Boundary terms in a cluster bound for the Kondo lattice model on the chain of linked triangles at n = 5/3

Spin-½ electrons move on an infinite one-dimensional lattice with sites A, B and C in each cell. Each site i also has a localized spin ½, labelled i′. Each cell's bonds, with the far end's cell offset in brackets, are of three types:
  α (in triangles): A–B, B–C
  β (in triangles): A–C
  γ (links): C–A(1)
Coordination numbers are 3 for A and C, and 2 for B.

  H = −Σ_bonds t T_ij + Σ_sites J_K S_i·S_i′,

with T_ij = Σ_σ (c†_iσ c_jσ + h.c.), n_i = n_i↑ + n_i↓ and S_i the spin at i. Here t = 1 and J_K = 6. There are n = 5/3 electrons per site, or 5 per cell, and e is the ground-state energy per site.

Take the cluster A0 B0 C0 A1, with sites numbered 1 to 4 in that order. Sites are named by position, so B1 is site B of cell 1. Which equalities between the means of equivalent operators raise its lower bound on e most, starting from equal weights?

Bounds are rounded outwards (lower ones down, upper ones up). Gaps and percentages come from the printed numbers.

Averaging a ground state over the lattice's symmetries keeps its energy and gives equivalent terms equal means. The equivalent sites are A ~ C. So if a cluster operator h has the same total coefficient, for each type of term, as one cell of H − μ Σ n_i, then 3e − 5μ = ⟨h⟩, which is at least the lowest level λ of h over all sectors of particle number and Sᶻ. Each bound has its own best μ, and a cluster's means refer to a mixture of the lowest states of h with the right density. The cluster has the bonds α 12 23, β 13, γ 34. Equal weights give
  h = −(T_12 + T_13 + T_23 + T_34) + 4(S_1·S_1′ + S_3·S_3′ + S_4·S_4′) + 6 S_2·S_2′ − μ[(2/3)(n_1 + n_3 + n_4) + n_2],
and e ≥ −1.9436 at μ ≈ 5.13. The largest sector has 346 states. Some of the means that should agree are (uncertified)
  S_1·S_1′ −0.275, S_3·S_3′ −0.374, S_4·S_4′ −0.121;
  T_12 0.300, T_23 0.317;
  n_1 1.623, n_3 1.486, n_4 1.821.

Upper bounds come from trial states. Uncorrelated sites, filled at random so as to minimize just the on-site terms, have energy −1.5. A Fermi sea among frozen local spins (a net spin of 0.33 per site) gives e ≤ −1.0637. Matrix-product states of bond dimension 16 and 40 give e ≤ −1.8826 and −1.8845. A gap is the distance from a lower bound to −1.8845, relative to the energy −1.5 + 1.8845 = 0.3845 gained over the uncorrelated sites.

If operators F and G are equivalent in the lattice, a multiple of F − G may be added to h, and the best one forces ⟨F⟩ = ⟨G⟩. We write d_i = n_i↑ n_i↓ and S_ij = ½ c†_i σ c_j + h.c. (σ being the Pauli matrices). For the five types of operator whose means disagree most, among simple ones on up to three orbitals, imposing just the most violated relation gives
  n_3 S_4·S_4′ − n_4 S_3·S_3′, with mean 0.507: e ≥ −1.9249;
  n_3 S_2′·S_3′ − n_1 S_1′·S_2′, with mean 0.403: e ≥ −1.9364;
  n_2 S_2′·S_3′ − n_2 S_1′·S_2′, with mean 0.400: e ≥ −1.9369;
  n_4 − n_3, with mean 0.335: e ≥ −1.9245;
  d_4 − d_3, with mean 0.334: e ≥ −1.9245.
Each step below makes such trials and keeps the best, reoptimizing all coefficients. An arrow is a translation, and ~ another symmetry.
step | F | G | their sites | ⟨F⟩, ⟨G⟩ before | both after | lower bound | its rise as a share of the starting gap
1 | n_4 | n_3 | A1 ~ C0 | 1.821, 1.486 | 1.611 | −1.9245 | 32%
2 | d_3 S_2′·S_3′ | d_1 S_1′·S_2′ | C0 B0 ~ A0 B0 | −0.181, −0.306 | −0.261 | −1.9229 | 2.7%
3 | S_2′·S_12 | S_2′·S_23 | B0 A0 ~ B0 C0 | 0.222, 0.142 | 0.184 | −1.9175 | 9.1%
4 | S_3′·S_13 | S_1′·S_13 | C0 A0 ~ A0 C0 | 0.264, 0.198 | 0.224 | −1.9158 | 2.9%
5 | T_12 | T_23 | A0 B0 ~ B0 C0 | 0.299, 0.233 | 0.259 | −1.9148 | 1.7%
6 | n_1 | n_3 | A0 ~ C0 | 1.634, 1.612 | 1.619 | −1.9147 | 0.2%
7 | n_1 S_3·S_3′ | n_3 S_1·S_1′ | A0 C0 ~ C0 A0 | −0.494, −0.510 | −0.511 | −1.9117 | 5.1%
8 | S_3′·S_34 | S_4′·S_34 | C0 A1 ~ A1 C0 | 0.304, 0.241 | 0.278 | −1.9095 | 3.7%
9 | S_3′·S_23 | S_1′·S_12 | C0 B0 ~ A0 B0 | 0.201, 0.177 | 0.190 | −1.9079 | 2.7%

At step 3 the largest mismatch, 0.188 between n_3 T_12 and n_1 T_23, would have gained 0.0030, against 0.0054 for the one kept. Steps 2, 3, 4, 7, 8 and 9 bring in operators that h did not contain. Rounded to three decimals, the final certificate, at μ = 5.116, adds to h
  0.291(n_4 − n_3) + 0.145(d_3 S_2′·S_3′ − d_1 S_1′·S_2′) + 0.257(S_2′·S_12 − S_2′·S_23) + 0.613(S_3′·S_13 − S_1′·S_13) + 0.357(T_12 − T_23) + 2.88(n_1 − n_3) + 1.952(n_1 S_3·S_3′ − n_3 S_1·S_1′) + 0.206(S_3′·S_34 − S_4′·S_34) + 0.344(S_3′·S_23 − S_1′·S_12).
With 0, 1, 2, … electrons the lowest levels are about 0.00, −10.88, −19.97, −26.08, −29.90, −31.04, −31.304, −31.304, −30.82. The proved minimum gives e ≥ [−31.3038 + 5.116 × 5]/3 ≥ −1.9080. A separate certificate, not shown, has less rounded coefficients, and its own minimum over all particle numbers gives −1.9079.

Optimizing the weights of H's terms imposes 5 relations and gives −1.9214. Whole families (on any orbitals, primed or not), with P_ij = c†_i↑ c†_i↓ c_j↓ c_j↑ + h.c., X_ij = Σ_σ (c†_iσ c_jσ + h.c.) n_i,−σ, Y_ij = Σ_σ (c†_iσ c_jσ + h.c.)(n_i,−σ − n_j,−σ)² and R_kij = c†_k↑ c†_k↓ (c_i↓ c_j↑ + c_j↓ c_i↑) + h.c., add to that:
family | more relations | lower bound | share of that gap closed
+ n_k S_i·S_j | 17 | −1.9072 | 38%
+ d_k S_i·S_j | 17 | −1.9073 | 38%
+ S_k·S_ij | 6 | −1.9078 | 37%
+ S_i·S_j | 6 | −1.9135 | 21%
+ X_ij | 4 | −1.9204 | 2.7%
+ n_i d_j | 4 | −1.9205 | 2.4%
+ n_k T_ij | 1 | −1.9206 | 2.2%
+ d_k T_ij | 1 | −1.9206 | 2.2%
+ R_kij | 1 | −1.9207 | 1.9%
+ n_i n_j | 1 | −1.9209 | 1.4%
+ d_i d_j | 1 | −1.9210 | 1.1%
+ d_i | 2 | −1.9210 | 1.1%
+ P_ij | 1 | −1.9211 | 0.8%
+ the families on up to two orbitals together | 20 | −1.9095 | 32%
+ the families on up to three orbitals together | 63 | −1.9013 | 54%
The first eight families' largest mismatches at the optimized weights are n_3 S_2′·S_3′ −0.329 against n_1 S_1′·S_2′ −0.609; d_3 S_2′·S_3′ −0.162 against d_1 S_1′·S_2′ −0.305; S_3′·S_13 0.243 against S_1′·S_13 0.195; S_2′·S_3′ −0.166 against S_1′·S_2′ −0.304; X_31 0.343 against X_13 0.334; n_3 d_2 1.172 against n_1 d_2 1.158; n_1 T_23 0.488 against n_3 T_12 0.467; d_1 T_23 0.214 against d_3 T_12 0.194.
The family Y_ij, with one relation, gains next to nothing alone and has no row. The last row took 2 s from a warm start, and the nine chosen relations reach 84% of its gain over their starting point.

The gap 0.0168 of the best bound splits among the terms of H by the difference of their uncertified means:
term | coefficient per site | mean in the bound | in the best trial state | part of the gap
S_i·S_i′ on A and C | 4 | −0.27485 | −0.26868 | 0.0247
S_i·S_i′ on B | 2 | −0.18344 | −0.20195 | −0.0370
T_ij on α bonds | −2/3 | 0.26585 | 0.29211 | −0.0175
T_ij on β bonds | −1/3 | 0.33600 | 0.31646 | 0.0065
T_ij on γ bonds | −1/3 | 0.43727 | 0.31699 | 0.0401

Result: −1.9013 ≤ e ≤ −1.8845, a gap of 4.4%. The lower bound comes from adding the families on up to three orbitals together, by a separate certificate that is not shown.